Do 3pσ and 3dσ cross in SH¹⁶⁺?

An electron in ℝ³ has H = −½Δ − 16/r_A − 1/r_B in atomic units, with A and B fixed R apart. In ξ = (r_A+r_B)/R and η = (r_B−r_A)/R, the level 3pσ has axial angular momentum m = 0, one node in ξ and one node in η, and 3dσ has m = 0, no node in ξ and 2 nodes in η (the names are those of the united atom). Are their energies E(R) ever equal?

Bounds are rounded outwards (lower ones down, upper ones up). The column "apart by at least" and the percentage come from the printed bounds.

3pσ starts from charge 17's 3p as −289/18 − 22.83R². 2sσ and 3pσ never cross, so at large R they end at −32 (n = 2 on A) and −128/9 (n = 3 on A), 3pσ with parabolic numbers n₁ = 1, n₂ = 1. There it is about −128/9 − 1/R.
3dσ starts from charge 17's 3d as −289/18 − 3.262R². 1sσ, 2pσ and 3dσ never cross, so at large R they end at −128 (n = 1 on A), −32 (n = 2 on A) and −128/9 (n = 3 on A), 3dσ with parabolic numbers n₁ = 0, n₂ = 2. There it is about −128/9 − 1/R − 9/(16R²).
These series put 3pσ lower at small R and 3dσ lower at large R.

With E = −2p²/R², 2r_Ar_B(H−E) is the sum of X = −∂(ξ²−1)∂ + p²(ξ²−1) − 17Rξ on ξ > 1 and Y = −∂(1−η²)∂ + p²(1−η²) − 15Rη on |η| < 1. 3pσ pairs X's second eigenvalue α with Y's second β, and 3dσ the lowest with the third. As α + β grows with p and vanishes at the level, a level is above a trial energy exactly when its α + β > 0 there. On Laguerre and Legendre series, X and Y are diagonal plus a sum of squares. Dropping the squares beyond a cut gives exact floors under α and β, and zeroing the coefficients beyond it gives ceilings.
At R = 0.2 and p = 0.57, 3pσ has α ≤ −2.676 and β ≤ 2.666, so α + β ≤ −0.01; 3dσ has α ≥ −6.36 and β ≥ 6.37, so α + β ≥ 0.01. So 3pσ < −2(0.57/0.2)² < 3dσ.
At R = 0.3 and p = 0.855, 3pσ has α ≥ −3.06 and β ≥ 3.11, so α + β ≥ 0.05; 3dσ has α ≤ −6.91 and β ≤ 6.85, so α + β ≤ −0.06. So 3dσ < −2(0.855/0.3)² < 3pσ.
Hence they cross between 0.2 and 0.3. At 0.3, cuts at N Laguerre and L Legendre terms give:
N | L | 3dσ | 3pσ | apart by at least | time
3 | 4 | [−17.8, −16.2] | [−16.5, −16.0] | overlap | 5 ms
3 | 6 | [−16.429, −16.424] | [−16.110, −16.108] | 0.314 | 5 ms

Bisecting [0.2, 0.3], with cuts that enclose each level to 1/30 of their difference before rounding:
R | 3pσ | 3dσ | lower | N, L (each the larger of the two levels')
0.25 | [−16.214, −16.213] | [−16.306, −16.304] | 3dσ | 3, 6
0.22 | [−16.262, −16.261] | [−16.244, −16.242] | 3pσ | 3, 6
0.24 | [−16.232, −16.230] | [−16.284, −16.282] | 3dσ | 3, 6
0.23 | [−16.248, −16.247] | [−16.263, −16.262] | 3dσ | 3, 7
0.225 | [−16.2548, −16.2546] | [−16.2527, −16.2525] | 3pσ | 4, 7
0.228 | [−16.2504, −16.2501] | [−16.2585, −16.2584] | 3dσ | 3, 7
0.226 | [−16.2533, −16.2532] | [−16.2546, −16.2545] | 3dσ | 4, 7
0.2255 | [−16.25397, −16.25395] | [−16.25358, −16.25356] | 3pσ | 4, 7
A crossing lies in [0.2255, 0.226], a range of 0.22%. The product RE falls as R grows, by the virial theorem, so the energy there is between 0.226×(−16.254)/0.2255 ≥ −16.291 and 0.2255×(−16.253)/0.226 ≤ −16.217, using long cuts for 3pσ's floor at 0.226 and its ceiling at 0.2255.

There, uncertified, 3pσ has kinetic energy 15.92, ⟨ξ⟩ = 2.75 and ⟨η⟩ = −0.16 in its eigenfunctions of X and Y, and 3dσ has 16.69, 3.78 and −0.17, so the slopes differ by 0.77/0.226 ≈ 3.4. Both have m = 0, yet the non-crossing rule fails, because α is a further conserved quantity: about −2.78 for 3pσ and −6.48 for 3dσ.

Since RE falls, on a stretch [x, y] the difference 3pσ − 3dσ is at least (y × 3pσ's floor at y − x × 3dσ's ceiling at x)/y:
on [0.56, 0.6], (0.56×16.9 − 0.6×15.6)/0.6 ≥ 0.173;
on [0.525, 0.56], (0.525×16.9 − 0.56×15.6)/0.56 ≥ 0.243;
on [0.495, 0.525], (0.495×16.8 − 0.525×15.7)/0.525 ≥ 0.140;
on [0.469, 0.495], (0.469×16.8 − 0.495×15.7)/0.495 ≥ 0.217;
on [0.446, 0.469], (0.446×16.8 − 0.469×15.8)/0.469 ≥ 0.176;
on [0.426, 0.446], (0.426×16.7 − 0.446×15.8)/0.446 ≥ 0.151;
on [0.409, 0.426], (0.409×16.71 − 0.426×15.83)/0.426 ≥ 0.213;
on [0.3, 0.3017], (0.3×16.42 − 0.3017×16.11)/0.3017 ≥ 0.217.
With 12 more such stretches, not shown, that excludes a crossing from 0.3 to 0.6.